A two-electron InSb quantum dot in a magnetic field

Two electrons move in a continuous plane with ħω₀ = 1 meV of parabolic confinement and a perpendicular field of 0.4 T. InSb is modelled by one band with m* = 0.014, dielectric constant 16.8 and |g*| = 51, taking 1 hartree = 27211.4 meV and μ_B = 0.057884 meV/T as exact. Is the ground state a singlet or a triplet?

Bounds on ε, on energies and on the fields at which levels change order are rounded outwards (lower ones down, upper ones up). Percentages come from the printed bounds.

In meV, ½ħω_c = 0.057884 × 0.4/0.014 = 1.65383, ħω = √(1² + 1.65383²) = 1.93265, and the effective hartree is 27211.4 × 0.014/16.8² = 1.34977. So the relative motion is p² + r²/4 + λ/r with λ = √(1.34977/1.93265) = 0.835706. If λ/r raises its lowest level of angular momentum m by ε, the energy is 1.93265(2 + m + ε) − 1.65383m, less 51 × 0.057884 × 0.4 = 1.1808 for the triplets of odd m. Only m ≥ 0 can win.

In the free state, Bazley gives ε ≥ min(λ/⟨r⟩, 2), and first order ε ≤ λ⟨r⟩/(2m + 1). The tangent 1/r ≥ 3/2a − r²/2a³ leaves an oscillator.
m | ⟨r⟩ | Bazley | a | tangent | first order
0 | √(π/2) | 0.666 | 1.6 | 0.7835 + 1(√0.5919 − 1), so 0.552 | 1.048
1 | (3/2)√(π/2) | 0.444 | 2.1 | 0.5969 + 2(√0.8195 − 1), so 0.407 | 0.524
2 | (15/8)√(π/2) | 0.355 | 2.5 | 0.5014 + 3(√0.8930 − 1), so 0.336 | 0.393

Now let f be that state times n powers of r. Rayleigh–Ritz gives upper bounds, and the inner projection λ/r ≥ λ|g⟩⟨g|r|g⟩⁻¹⟨g|, on the functions g = (free Hamiltonian − energy)f, gives lower ones.
m | at λ = 0 | simple bounds | n = 8
0 | 3.865 | [5.152, 5.891] | [5.53108, 5.53109]
1 | 2.963 | [3.821, 3.977] | [3.93417, 3.93418]
2 | 4.423 | [5.109, 5.183] | [5.16751, 5.16752]
The tangent at a = 2.9 puts m = 3 above 4.086 even with the Zeeman term, and rises by about 0.21 for each further m. So the ground state is the m = 1 triplet, with the m = 2 singlet 1.23333 to 1.23335 meV higher. The simple bounds already decide among the listed m.

The first five m have these energies at other fields, where a higher m may lie lower.
B (T) | ħω | λ | m = 0 | m = 1 | m = 2 | m = 3 | m = 4
0 | √(1 + 0²) = 1.000 | 1.162 | [3.129, 3.130] | [3.687, 3.688] | [4.531, 4.532] | [5.447, 5.448] | [6.393, 6.394]
0.1 | √(1 + 0.4135²) = 1.082 | 1.117 | [3.347, 3.348] | [3.254, 3.255] | [4.055, 4.056] | [4.341, 4.342] | [5.248, 5.249]
0.2 | √(1 + 0.8269²) = 1.298 | 1.020 | [3.913, 3.914] | [3.264, 3.265] | [4.144, 4.145] | [3.927, 3.928] | [4.927, 4.928]
0.6 | √(1 + 2.4807²) = 2.6747 | 0.7104 | [7.358, 7.359] | [4.921, 4.922] | [6.615, 6.616] | [4.896, 4.897] | [6.772, 6.773]
0.8 | √(1 + 3.30766²) = 3.45552 | 0.6250 | [9.235, 9.236] | [6.008, 6.009] | [8.207, 8.208] | [5.831, 5.832] | [8.238, 8.239]
1.2 | √(1 + 4.961²) = 5.061 | 0.5164 | [13.003, 13.004] | [8.275, 8.276] | [11.535, 11.536] | [7.895, 7.896] | [11.412, 11.413]

These selected pairs of levels provably change order:
m | n | between (T) | width/upper end | time
0 and 1 | 2 | 0.08446 and 0.08472 | 0.31% | 0.21 s
0 and 1 | 3 | 0.08460 and 0.08462 | 0.024% | 0.22 s
1 and 3 | 8 | 0.57433 and 0.57434 | 0.0017% | 0.31 s